A moment hierarchy for Cr₂₁ as a heptagonal prism with all its sides capped

All 21 sites are Cr³⁺ (s = 3/2). H = Σ J Sᵢ·Sⱼ over 49 bonds (model values, cm⁻¹):
J = 8 on the path 1–2–…–7, the path 8–9–…–14, 1–7, 1–8, 2–9, 3–10, 4–11, 5–12, 6–13, 7–14, 8–14
J = 4 on 1–15, 1–21, 2–15, 2–16, 3–16, 3–17, 4–17, 4–18, 5–18, 5–19, 6–19, 6–20, 7–20, 7–21, 8–15, 8–21, 9–15, 9–16, 10–16, 10–17, 11–17, 11–18, 12–18, 12–19, 13–19, 13–20, 14–20, 14–21
It has 4.4×10¹² states and 28 site symmetries. Enclose its ground-state energy E₀.

Bounds are rounded outwards (lower ones down, upper ones up). Gaps and percentages come from the printed bounds.

Luttinger–Tisza. As a matrix, J + diag(μ) ⪰ 0 for μ = 22.42 on {1…14} and 2.76 on {15…21}. Then H + ½Σ μSᵢ² is a sum of squares, and E₀ ≥ −½Σ μ s(s+1) = −½(14×22.42×3.75 + 7×2.76×3.75) ≥ −624.75. With s² instead, unentangled states have ⟨H⟩ ≥ −374.85.

Or split H into solvable pieces and their symmetry images, and add up the minima. S(A) sums the spins on the sites A:
  (8/3) S₁·S(2,7,8) ≥ −(8/3)×(3/2)×(9/2 + 1) = −22 [14 images]
  (4/3) S(1,2,15)² ≥ (4/3)×(1/2)×(3/2) = 1 [14 images]
  (2/3) S(1,8,15)² ≥ (2/3)×(1/2)×(3/2) = 1/2 [14 images]
Pairs in several pieces get their full J: 3×8/3 = 8 on 1–2; 2×8/3 + 2×4/3 = 8 on 1–8; 8/3 + 4/3 = 4 on 1–15 (and pairs equivalent by symmetry). Subtract the squares' s(s+1) terms, 84×(15/4) = 315. So E₀ ≥ −14×22 + 14×1 + 14×1/2 − 315 = −602. Luttinger–Tisza's optimum would make (8/3) S₁·S(2,7,8) ≈ −26.3, below its minimum.

Matrix-product states of spin 9/2 keeping 10, 30, 100 and 300 multiplets (40 s) certify E₀ ≤ −417.72, −435.67, −441.74 and −444.69. From below, minimize ⟨H⟩ over moments that obey ⟨O†O⟩ ≥ 0 for O in a growing span of operators, and two commutator conditions that any ground state meets. Quadratics are Sᵢ·Sⱼ, Sᵢ×Sⱼ and the symmetric traceless tensors SᵢᵃSⱼᵇ (also with i = j). Gaps are relative to the best trial energy, −444.69:
  the identity and the 21 spins, which is Luttinger–Tisza with the best μ (14 moments, <0.1 s): E₀ ≥ −624.61, gap 40%
  + quadratics on the 49 bonds (203 moments, 0.2 s): E₀ ≥ −469.33, gap 5.5%
  + quadratics on 112 pairs within distance 2 (629 moments, 0.8 s): E₀ ≥ −462.21, gap 3.9%
  + quadratics on all 210 pairs (906 moments, 3 s): E₀ ≥ −460.85, gap 3.6%
  + ⟨[H, Sᵢ·Sⱼ×Sₖ]⟩ = 0 (906 moments, 3 s): E₀ ≥ −460.55, gap 3.6%
  + ⟨[O†, [H, O]]⟩ ≥ 0 (906 moments, 8 s): E₀ ≥ −458.82, gap 3.2%
  + Sᵢ(Sⱼ·Sₖ) and Sᵢ·Sⱼ×Sₖ on connected sites (5203 moments, 61 s): E₀ ≥ −452.43, gap 1.7%
So −21.545 ≤ E₀/21 ≤ −21.175. Entanglement gains at least −374.85 + 444.69 = 69.84 cm⁻¹, and the enclosure's width, 7.74, is 11% of that.

The quadratics gain 163.76 in reaching −460.85. That bound falls to −478.92 (11% of the gain lost) without Sᵢ·Sⱼ, falls to −563.67 (63% of the gain lost) without Sᵢ×Sⱼ and falls to −461.02 (under 1% of the gain lost) without the tensors.

Uncertified mean ⟨Sᵢ·Sⱼ⟩ in the last relaxation (trial state in brackets), for 140 of the 210 pairs:
  distance 1: −2.26 (−2.24) on 14 pairs like 1–2, −2.51 (−2.52) on 7 pairs like 1–8, −0.52 (−0.47) on 28 pairs like 1–15
  distance 2: 1.25 (1.22) on 14 pairs like 1–3, 1.92 (1.91) on 14 pairs like 1–9, −0.15 (−0.14) on 28 pairs like 1–16, 1.70 (1.49) on 7 pairs like 15–16
  distance 3: −0.43 (−0.41) on 14 pairs like 1–4
  distance 4: 0.41 (0.40) on 14 pairs like 1–11
The pieces' gap of 35% arises as the trial state's unrounded correlations give (8/3) S₁·S(2,7,8) ≈ −18.7 against −22, (4/3) S(1,2,15)² ≈ 6.5 against 1 and (2/3) S(1,8,15)² ≈ 2.9 against 0.5.

With ⟨H⟩ at most the trial energy, quadratics and commutators certify that in any ground state ⟨Sᵢ·Sⱼ⟩, averaged over the 28 pairs like 1–15, is in [−0.94, −0.16], out of [−3.75, 2.25]. Likewise S(S+1) ≤ 99.7, so the total spin is at most 17/2.